Ising model on the breathing square lattice: how to share the energy among clusters

The infinite breathing square lattice has sites (0,0), (3,0), (0,3), (3,3), repeated with periods (7,0) and (0,7), with metric R² = x² + y². Each site has a spin σ = ±1, and H = Σ J σᵢσⱼ − Σ h σᵢ, counting each pair once, with couplings labelled by symmetry class.

class | R² | example | pairs per site
1 | 9 | (0,0) to (3,0) | 1
2 | 16 | (−4,0) to (0,0) | 1

Bound the ground-state energy per site, E₀, for (J₁, J₂, h) = (8, 1, 14), (5, −2, 1) and (−5, 3, 2).

With spatial averages M = ⟨σ⟩ and C = ⟨σᵢσⱼ⟩, the energy per site is E = J₁C₁ + J₂C₂ − hM. If a cluster's energy ε averages to E over its symmetry images, then E₀ ≥ min ε. Equal shares divide each coefficient by the number of such terms in the cluster. Optimized shares, from a linear program, move weight between terms that are congruent under the lattice's symmetries. Consistent marginals also allow differences of congruent products that are not in H, which average to zero too. Every bound is checked exactly on all states. The clusters need not be nested, and a site's letter also stands for its value.

sites | cluster | terms in M, C₁, C₂ | states up to symmetry
4 | a (−4,0), b (0,0), c (−4,3), d (0,3) | 4, 2, 2 | 7
5 | a (0,−4), b (−4,0), c (0,0), d (3,0), e (0,3) | 5, 2, 2 | 20
8 | a (−4,0), b (0,0), c (3,0), d (7,0), e (−4,3), f (0,3), g (3,3), k (7,3) | 8, 6, 4 | 76
9 | a (−4,−4), b (0,−4), c (3,−4), d (−4,0), e (0,0), f (3,0), g (−4,3), k (0,3), l (3,3) | 9, 6, 6 | 288
12 | a (0,−4), b (3,−4), c (−4,0), d (0,0), e (3,0), f (7,0), g (−4,3), k (0,3), l (3,3), m (7,3), o (0,7), p (3,7) | 12, 8, 8 | 570

The 4-site cluster can be checked by hand. The table below lists its states up to symmetry, with their sums of the terms in M, C₁, C₂, and their energies.
For (8, 1, 14), equal shares for (M, C₁, C₂) are (−7/2, 4, 1/2), which gives ε₁ ≥ −9.
For (5, −2, 1), equal shares are (−1/4, 5/2, −1), which gives ε₂ ≥ −7.
For (−5, 3, 2), equal shares are (−1/2, −5/2, 3/2), which gives ε₃ ≥ −8.

abcd | sums of its terms | 2ε₁ | 4ε₂ | 2ε₃
++++ | 4, 2, 2 | −10 | 8 | −8
+++− | 2, 0, 0 | −14 | −2 | −2
++−− | 0, −2, 2 | −14 | −28 | 16
+−+− | 0, 2, −2 | 14 | 28 | −16
+−−+ | 0, −2, −2 | −18 | −12 | 4
+−−− | −2, 0, 0 | 14 | 2 | 2
−−−− | −4, 2, 2 | 46 | 16 | 0

For (8, 1, 14), take σ = −1 only where x + y ≡ 3 mod 7 (4-site cell). Its moments (M, C₁, C₂) are (0, −1, −1), so E₀ ≤ −9. The table gives a lowest state of each cluster under equal shares, and its lower bounds. Gaps, in brackets, are relative to the ordering energy (a uniformly random configuration’s energy minus this one’s), 9. Consistent marginals gain nothing over optimized shares on these clusters. An entry “same” repeats the bound to its left.

sites | lowest state | equal | optimized
4 | +−−+ | −9 | same
5 | ++−++ | −87/5 (93%) | −9
8 | ++−++−++ | −29/3 (7.4%) | −9
9 | +−+−+−+−+ | −95/9 (17%) | −9
12 | ++++−++−++++ | −28/3 (3.7%) | −9

So E₀ = −9. On 5 sites equal shares pick ++−++, which, averaged over the cluster's symmetries, gives ⟨c⟩ = −1 but ⟨d⟩ = 1, although these are congruent.

For (5, −2, 1), take σ = −1 only where x + y ≡ 0 mod 2 (8-site cell). Its moments are (0, −1, 1), so E₀ ≤ −7. Gaps, in brackets, are relative to the ordering energy, 7. Consistent marginals gain nothing over optimized shares on these clusters.

sites | lowest state | equal | optimized
4 | ++−− | −7 | same
5 | +++−− | −36/5 (2.9%) | −7
8 | ++−−−−++ | −7 | same
9 | ++−++−−−+ | −64/9 (1.6%) | −7
12 | +−++−−−−++−+ | −7 | same

So E₀ = −7. On 5 sites equal shares pick +++−−, which gives ⟨a⟩ = 1 but ⟨d⟩ = −1.

For (−5, 3, 2), take σ = −1 only where x + y ≡ 0, 3, 6 mod 14 (8-site cell). Its moments are (0, 1, −1), so E₀ ≤ −8. Gaps, in brackets, are relative to the ordering energy, 8. Consistent marginals gain nothing over optimized shares on these clusters.

sites | lowest state | equal | optimized
4 | +−+− | −8 | same
5 | −−+++ | −42/5 (5.0%) | −8
8 | +−−++−−+ | −8 | same
9 | +−−−++−++ | −74/9 (2.8%) | −8
12 | +++−−++−−+++ | −26/3 (8.3%) | −8

So E₀ = −8.

The linear programs for the two largest clusters took 0.1 s on 9 sites and 0.2 s on 12 sites.